Two unequal rooms joined by three doors

The hard box 0 < x < 19, 0 < y < 9 has a thin hard wall at x = 10, open for 0 < y < 1, 3 < y < 4 and 6 < y < 9. Bound the lowest levels of the continuum −∇².

Bounds, including those on the lowest level's shift, are rounded outwards (lower ones down, upper ones up). Gaps, percentages and the shift come from the printed numbers.

Without the wall, the first levels are 442π²/29241 = 0.1492 and 685π²/29241 = 0.2312. With the doors shut, the first is 181π²/8100 = 0.22054301. At energy E, the mode sin qy with q = mπ/9 has κ = √(q² − E), and with unit value at the wall and zero at both ends, its slope drops there by D = κ(coth 10κ + coth 9κ).

Weinstein's method lowers the levels by relaxing ψ = 0 on the wall to the single condition ∫gψ dy = 0. Take g = 2 on (1, 1.25), 3 on (1.25, 2.75), 10 on (2.75, 3), 10 on (4, 4.25), 5 on (4.25, 5.75) and 12 on (5.75, 6), so that G = ∫g sin qy dy = [2 cos(q) + cos(5q/4) + 7 cos(11q/4) − 10 cos(3q) + 10 cos(4q) − 5 cos(17q/4) + 7 cos(23q/4) − 12 cos(6q)]/q. At E = 0.216:

m | κ | D | G | G²/D ≤
1 | 0.306844i | −4.955 | 17.599 | −62.50
2 | 0.5209 | 1.042 | 2.590 | 6.44
3 | 0.9384 | 1.877 | −4.247 | 9.61
4 | 1.3166 | 2.633 | 5.413 | 11.13
5 | 1.6823 | 3.365 | 0.288 | 0.03
6 | 2.042 | 4.084 | −5.926 | 8.60
7 | 2.399 | 4.798 | −0.451 | 0.05
8 | 2.7536 | 5.507 | 0.260 | 0.02
9 | 3.107 | 6.214 | 0.559 | 0.06
10 | 3.4596 | 6.919 | 2.644 | 1.02

The later terms add at most 14.79, for a total of at most −10.75. A negative total means that the constraint removes the one level below E, so λ₁ ≥ 0.216. From above, let ψ solve −∇²ψ = Eψ in each room. Across the doors it is piecewise linear, with 0 at the ends and 1 at 0.5, 4 at 3.5, 6 at 6.5 and 6 at 7.5. Its transform is F = [4 sin(q/2) − 2 sin(q) − 8 sin(3q) + 16 sin(7q/2) − 8 sin(4q) − 12 sin(6q) + 12 sin(13q/2) + 4 sin(15q/2)]/q². At E = 0.218:

m | κ | D | F | F²D ≤
1 | 0.3100855i | −8.455 | 8.529 | −615.0
2 | 0.51903 | 1.0382 | −8.5902 | 76.7
3 | 0.9373 | 1.875 | 8.386 | 131.9
4 | 1.316 | 2.632 | −6.585 | 114.2
5 | 1.6817 | 3.363 | 0.400 | 0.6
6 | 2.0417 | 4.083 | 4.343 | 77.1
7 | 2.3984 | 4.797 | −0.660 | 2.1
8 | 2.753 | 5.506 | 0.625 | 2.2
9 | 3.1067 | 6.213 | −0.405 | 1.1
10 | 3.4593 | 6.919 | −1.349 | 12.6

The later terms add at most 135.6, for a total of at most −60.9. This has the sign of ∫|∇ψ|² − Eψ², so λ₁ ≤ 0.218. With several functions of each kind the sums become matrices, whose negative eigenvalues count the levels. The first row below starts afresh, with a constant g on each piece of wall and a single hat function in each door, and later rows subdivide these, most finely near the wall's tips.

functions g, ψ | λ₁ | λ₂ | λ₃ | λ₄ | λ₁'s gap/shift | time
2, 3 | 0.2159 to 0.2184 | 0.2393 to 0.2413 | 0.494 to 0.507 | 0.564 to 0.579 | 73% | 0.2 s
12, 8 | 0.21688 to 0.21741 | 0.2399 to 0.2404 | 0.4986 to 0.5011 | 0.5726 to 0.5742 | 15% | 0.2 s
20, 19 | 0.21704 to 0.21718 | 0.2400 to 0.2403 | 0.4993 to 0.5000 | 0.5730 to 0.5735 | 4.1% | 0.3 s
40, 44 | 0.217105 to 0.217116 | 0.2401 to 0.2402 | 0.4996 to 0.4997 | 0.5732 to 0.5733 | 0.32% | 0.7 s

The shift of λ₁ from the shut room is 0.003427 to 0.003439, and the table divides by the first. That is 4.8% of what removing the wall would give, with 56% of it open.